Anticommutation bounds for the Ising–Dzyaloshinskii–Moriya model on a 10-site fragment of the face-centred cubic lattice

With Pauli matrices X, Y, Z on 10 sites, H is the sum of
3ZᵢZⱼ + XᵢYⱼ − YᵢXⱼ on i–j = 1–2, 2–3, 2–4, 3–4, 3–6, 4–5, 5–8, 6–7, 7–8, 7–9, 8–9, 9–10
Bound its lowest eigenvalue E₀.

Bounds, including those on the stars' eigenvalues, are rounded outwards (lower ones down, upper ones up). Percentages come from the printed bounds.

The 36 terms alone give E₀ ≥ −12×3 − 24×1 = −60. If strings P anticommute in pairs, (Σ cP)² = Σ c². Split H into such groups, and add up their minima:
  3Z₁Z₂ + X₂Y₃ ≥ −√10
  X₁Y₂ ≥ −1
  −Y₁X₂ − Y₂X₃ + 3Z₂Z₄ ≥ −√11
  3Z₂Z₃ + X₃Y₄ − Y₃X₆ ≥ −√11
  X₂Y₄ − Y₃X₄ + 3Z₄Z₅ ≥ −√11
  −Y₂X₄ + 3Z₃Z₄ − Y₄X₅ ≥ −√11
  3Z₃Z₆ + X₆Y₇ ≥ −√10
  X₃Y₆ + 3Z₆Z₇ ≥ −√10
  X₄Y₅ + X₅Y₈ ≥ −√2
  3Z₅Z₈ − Y₇X₈ ≥ −√10
  −Y₅X₈ + X₇Y₈ + 3Z₈Z₉ ≥ −√11
  −Y₆X₇ + 3Z₇Z₈ − Y₇X₉ ≥ −√11
  3Z₇Z₉ + X₈Y₉ + X₉Y₁₀ ≥ −√11
  X₇Y₉ − Y₈X₉ + 3Z₉Z₁₀ ≥ −√11
  −Y₉X₁₀ ≥ −1
So E₀ ≥ −4×√10 − 2×1 − 8×√11 − √2 ≥ −42.597.

Halving some terms between two groups does better:
  3Z₁Z₂ + X₂Y₃ − 0.5Y₂X₄ ≥ −√10.25
  X₁Y₂ + 1.5Z₂Z₃ + 0.5X₂Y₄ ≥ −√3.5
  −Y₁X₂ − 0.5Y₂X₃ + 1.5Z₂Z₄ ≥ −√3.5
  1.5Z₂Z₃ + 0.5X₃Y₄ − 0.5Y₃X₆ ≥ −√2.75
  −0.5Y₂X₃ + 1.5Z₃Z₄ − 0.5Y₃X₆ ≥ −√2.75
  1.5Z₂Z₄ + 0.5X₃Y₄ + X₄Y₅ ≥ −√3.5
  0.5X₂Y₄ − Y₃X₄ + 3Z₄Z₅ ≥ −√10.25
  −0.5Y₂X₄ + 1.5Z₃Z₄ − Y₄X₅ ≥ −√3.5
  3Z₃Z₆ + X₆Y₇ ≥ −√10
  X₃Y₆ + 3Z₆Z₇ ≥ −√10
  3Z₅Z₈ + X₇Y₈ + 0.5X₈Y₉ ≥ −√10.25
  X₅Y₈ − 0.5Y₇X₈ + 1.5Z₈Z₉ ≥ −√3.5
  −Y₅X₈ + 1.5Z₇Z₈ − 0.5Y₈X₉ ≥ −√3.5
  −0.5Y₆X₇ + 1.5Z₇Z₈ − 0.5Y₇X₉ ≥ −√2.75
  −0.5Y₆X₇ − 0.5Y₇X₈ + 1.5Z₇Z₉ ≥ −√2.75
  1.5Z₇Z₉ + 0.5X₈Y₉ + X₉Y₁₀ ≥ −√3.5
  X₇Y₉ − 0.5Y₈X₉ + 3Z₉Z₁₀ ≥ −√10.25
  −0.5Y₇X₉ + 1.5Z₈Z₉ − Y₉X₁₀ ≥ −√3.5
So E₀ ≥ −4×√10.25 − 8×√3.5 − 4×√2.75 − 2×√10 ≥ −40.731.

Or split H into stars, each with half of each of one site's bonds. Their lowest eigenvalues are at least −2.5 for {1,10}, −4.965 for {2,3,4,7,8,9} and −3.562 for {5,6}, so E₀ ≥ −41.914.

From above, take a stabilizer state with Z₁Z₂ = X₁Y₂ = Z₃Z₄ = Z₃Z₆ = Z₄Z₅ = Z₅Z₈ = Z₆Z₇ = Z₉Z₁₀ = X₉Y₁₀ = −1. Then Y₁X₂ = Z₁Z₂·X₁Y₂ = +1, Z₇Z₈ = Z₃Z₄·Z₃Z₆·Z₄Z₅·Z₅Z₈·Z₆Z₇ = −1 and Y₉X₁₀ = Z₉Z₁₀·X₉Y₁₀ = +1. The other 24 terms average 0, as each anticommutes with one of these (Z₂Z₃ with X₁Y₂, X₂Y₃ with Z₁Z₂, Y₂X₃ with Z₁Z₂, Z₂Z₄ with X₁Y₂, X₂Y₄ with Z₁Z₂, Y₂X₄ with Z₁Z₂, X₃Y₄ with Z₃Z₆, Y₃X₄ with Z₃Z₆, …). So E₀ ≤ −8×3 − 4×1 = −28.

Diagonalization certifies −31.34445 ≤ E₀ ≤ −31.34444. Relative to that upper bound, the groups are 30% off, the stars 34% and the stabilizer state 11%. A moment bound minimizes ⟨H⟩ requiring only ⟨O†O⟩ ≥ 0, for O in the span of 1 and:
  the 30 single Paulis (225 moments after symmetry): E₀ ≥ −49.393, 58% off
  the 36 terms, knowing only which anticommute (Lovász): E₀ ≥ −40.472, 29% off
  the terms, with their true products (504 moments, 0.1 s): E₀ ≥ −33.392, 6.5% off
  + all strings on a site or bond (2111 moments, 3 s): E₀ ≥ −32.263, 2.9% off

Uncertified means of each type of term:
term | Lovász | last relaxation | a ground state
ZZ | −0.891 | −0.592 | −0.585
XY | −0.350 | −0.456 | −0.428
YX | 0.350 | 0.456 | 0.428